Gap of an XYZ ferromagnet at its factorizing field on the square–octagon lattice

Spins ½ sit on the square–octagon lattice (each site has 2 square bonds and 1 linking bond). H sums a term h over the bonds: P + (3/2)Q on square bonds and (1/2)P + (3/4)Q on linking bonds, where P projects on 3|↑↑⟩ − 4|↓↓⟩ and Q on the singlet. Bound the least nonzero level Δ in the limit of large tori.

All bounds are rounded outwards (lower ones down, upper ones up). The percentage width comes from the printed bounds.

In Pauli matrices, h = 5/8 − (123/200)XX′ − (27/200)YY′ − (1/8)ZZ′ − (7/100)(Z + Z′) on square bonds and h = 5/16 − (123/400)XX′ − (27/400)YY′ − (1/16)ZZ′ − (7/200)(Z + Z′) on linking bonds. The two uniform products of |↑⟩ ± (√3/2)|↓⟩ have zero energy, and overlap by 1/7 per site.

Upper bounds. Call one ground state's spin 0 and the orthogonal spin 1. Then h on square bonds gives 01 the energy 123/100 and 11 the energy 1/25, with amplitude −27/100 for 01 ↔ 10 and −2√3/25 for 01 ↔ 11; h on linking bonds gives 01 the energy 123/200 and 11 the energy 1/50, with amplitude −27/200 for 01 ↔ 10 and −√3/25 for 01 ↔ 11. Waves of a few flips become orthogonal to both ground states on large tori. One flip spread evenly over all sites costs 2 × 24/25 + 1 × 12/25 = 12/5. The normalized uniform waves of one flip, two on square bonds and two on linking bonds have the matrix [[12/5,−4√3/25,−√6/25], [−4√3/25,373/100,0], [−√6/25,0,247/50]], whose lowest level gives Δ ≤ 2.35. Bloch waves of all configurations within 1, 2, 3 moves of one flip (10, 32, 113 per cell, 0.03 s) give 2.35, 2.33, 2.32, and 76.5% of the best one's weight is on single flips. Allowing up to 5 moves gains nothing in the first 3 digits.

Lower bounds come from H² ≥ γH. In H², products of disjoint bonds are ≥ 0, and adjacent ones obey {h,h′} ≥ −c(h + h′), with c set by the worse parity sector of three spins:
linking then square, on ↓↑↑, ↑↓↑, ↑↑↓, ↓↓↓: h + h′ = [[147,−75,0,−96], [−75,225,−150,0], [0,−150,186,−48], [−96,0,−48,192]]/200, {h,h′} = [[5400,−8325,7929,−6672], [−8325,11250,−8325,7200], [7929,−8325,5400,−6672], [−6672,7200,−6672,8192]]/20000, c = 0.16202 ≤ 0.163
square then square, on ↓↑↑, ↑↓↑, ↑↑↓, ↓↓↓: h + h′ = [[111,−75,0,−48], [−75,150,−75,0], [0,−75,111,−48], [−48,0,−48,128]]/100, {h,h′} = [[5400,−8325,7929,−6672], [−8325,11250,−8325,7200], [7929,−8325,5400,−6672], [−6672,7200,−6672,8192]]/10000, c = 0.2278 ≤ 0.228
Also h ≤ h² ≤ (3/2)h on square bonds and (1/2)h ≤ h² ≤ (3/4)h on linking bonds. So the weakest bonds, the linking ones, are left with γ = 1/2 − 4 × 0.163 ≈ −0.15, which proves nothing.

Knabe's argument squares the star of bonds at each site, which counts each adjacent pair once and each h² twice. The star of 3 has gap ≥ 0.599. Then the weakest bonds, the square ones, are left with γ = 0.599 + 0.599 − 3/2 ≈ −0.30, which proves nothing.
The squares of bonds have gap ≥ 1.69 (a root of 1250x³ − 11875x² + 33554x − 28824). Square each instead, correct the count of h², and pay c for the adjacent pairs left over. Then the weakest bonds, the linking ones, are left with γ = 1/2 − 4 × 0.163 ≈ −0.15, which proves nothing.

A semidefinite program instead splits H² − γH, sharing out its nearby products and each P and Q among clusters so that every cluster's operator is ≥ 0:
clusters added | shapes so far | unknown weights | Δ ≥ | seconds
three connected sites | 2 | 6 | 0.298 | 0.01
a site with its neighbours and all their mutual bonds | 3 | 12 | 0.551 | 0.02
loops of 4 and 8 sites | 5 | 26 | 1.57 | 0.5
all connected sets of 4 | 8 | 47 | 1.57 | 0.6
all connected sets of 5 | 15 | 133 | 1.61 | 0.9
Without the products of disjoint bonds, the last row would give 0.561.

So 1.61 ≤ Δ ≤ 2.32, a width of 31% of the upper bound.